Sturm sequences for 16 bosons that pair into molecules

Atoms a and molecules b are bosons with a†a + 2b†b = 16, and H = Ub†²b² + δb†b + g(b†a² + h.c.). Enclose the two lowest levels E₀ and E₁ for
  (a) U = 3, δ = 1, g = 1
  (b) U = 2, δ = −1, g = 3
  (c) U = 3, δ = −3, g = 1
  (d) U = −2, δ = 8, g = 1

Bounds are rounded outwards (lower ones down, upper ones up), and square roots are rounded up. Percentages come from the rounded numbers as printed, and are rounded up.

(a) In the states with k molecules, for k = 0 to 8, H is tridiagonal, and the squared element from k to k + 1 is cₖ = g²(k + 1)(16 − 2k)(15 − 2k). The diagonal is d = (0, 1, 8, 21, 40, 65, 96, 133, 176), and c = (240, 364, 396, 360, 280, 180, 84, 16). With √c ≤ (15.5, 19.1, 19.9, 19, 16.8, 13.5, 9.2, 4), Gershgorin gives E₀ ≥ −33.6. Gaussian elimination writes H − E as a sum of squares, weighted by the pivots q₀ = d₀ − E and qₖ₊₁ = dₖ₊₁ − E − cₖ/qₖ. By Sylvester's law of inertia, as many are negative as there are levels below E. They are exact fractions, shown rounded:
E | pivots (rounded) | levels below E
−24.8 | 24.80, 16.12, 10.22, 7.06, 13.84, 69.56, 118.21, 157.09, 200.70 | 0
−24.7 | 24.70, 15.98, 9.93, 5.81, 2.70, −14.08, 133.49, 157.07, 200.60 | 1
−5.3 | 5.30, −38.98, 22.64, 8.81, 4.42, 6.99, 75.55, 137.19, 181.18 | 1
−5.2 | 5.20, −39.95, 22.31, 8.45, 2.60, −37.53, 106.00, 137.41, 181.08 | 2
So −24.8 < E₀ < −24.7 and −5.3 < E₁ < −5.2. E₁ − E₀ is 19.5 to within 0.6%.

(b) The diagonal is d = (0, −1, 2, 9, 20, 35, 54, 77, 104), and c = (2160, 3276, 3564, 3240, 2520, 1620, 756, 144). With √c ≤ (46.5, 57.3, 59.7, 57, 50.2, 40.3, 27.5, 12), Gershgorin gives E₀ ≥ −115.
E | pivots (rounded) | levels below E
−96 | 96.00, 72.50, 52.81, 37.52, 29.64, 45.98, 114.77, 166.41, 199.13 | 0
−95 | 95.00, 71.26, 51.03, 34.16, 20.15, 4.92, −180.33, 176.19, 198.18 | 1
−55 | 55.00, 14.73, −165.44, 85.54, 37.12, 22.12, 35.76, 110.86, 157.70 | 1
−54 | 54.00, 13.00, −196.00, 81.18, 34.09, 15.08, 0.57, −1203.30, 158.12 | 2
So −96 < E₀ < −95 and −55 < E₁ < −54. E₁ − E₀ is 41 to within 2.5%.

(c) The diagonal is d = (0, −3, 0, 9, 24, 45, 72, 105, 144), and c = (240, 364, 396, 360, 280, 180, 84, 16). With √c ≤ (15.5, 19.1, 19.9, 19, 16.8, 13.5, 9.2, 4), Gershgorin gives E₀ ≥ −39.
E | pivots (rounded) | levels below E
−30.7 | 30.70, 19.88, 12.39, 7.74, 8.22, 41.63, 98.38, 134.85, 174.58 | 0
−30.6 | 30.60, 19.76, 12.18, 7.08, 3.73, 0.56, −217.68, 135.99, 174.48 | 1
−11.9 | 11.90, −11.27, 44.20, 11.94, 5.75, 8.23, 62.03, 115.55, 155.76 | 1
−11.8 | 11.80, −11.54, 43.35, 11.66, 4.94, 0.07, −2377.78, 116.84, 155.66 | 2
So −30.7 < E₀ < −30.6 and −11.9 < E₁ < −11.8. E₁ − E₀ is 18.8 to within 0.6%.

(d) The diagonal is d = (0, 8, 12, 12, 8, 0, −12, −28, −48), and c = (240, 364, 396, 360, 280, 180, 84, 16). With √c ≤ (15.5, 19.1, 19.9, 19, 16.8, 13.5, 9.2, 4), Gershgorin gives E₀ ≥ −52.
E | pivots (rounded) | levels below E
−48.9 | 48.90, 51.99, 53.90, 53.55, 50.18, 43.32, 32.74, 18.33, 0.03 | 0
−48.8 | 48.80, 51.88, 53.78, 53.44, 50.06, 43.21, 32.63, 18.23, −0.08 | 1
−33.2 | 33.20, 33.97, 34.49, 33.72, 30.52, 24.03, 13.71, −0.93, 2.45 | 1
−33.1 | 33.10, 33.85, 34.35, 33.57, 30.38, 23.88, 13.56, −1.09, −0.27 | 2
So −48.9 < E₀ < −48.8 and −33.2 < E₁ < −33.1. E₁ − E₀ is 15.7 to within 0.7%.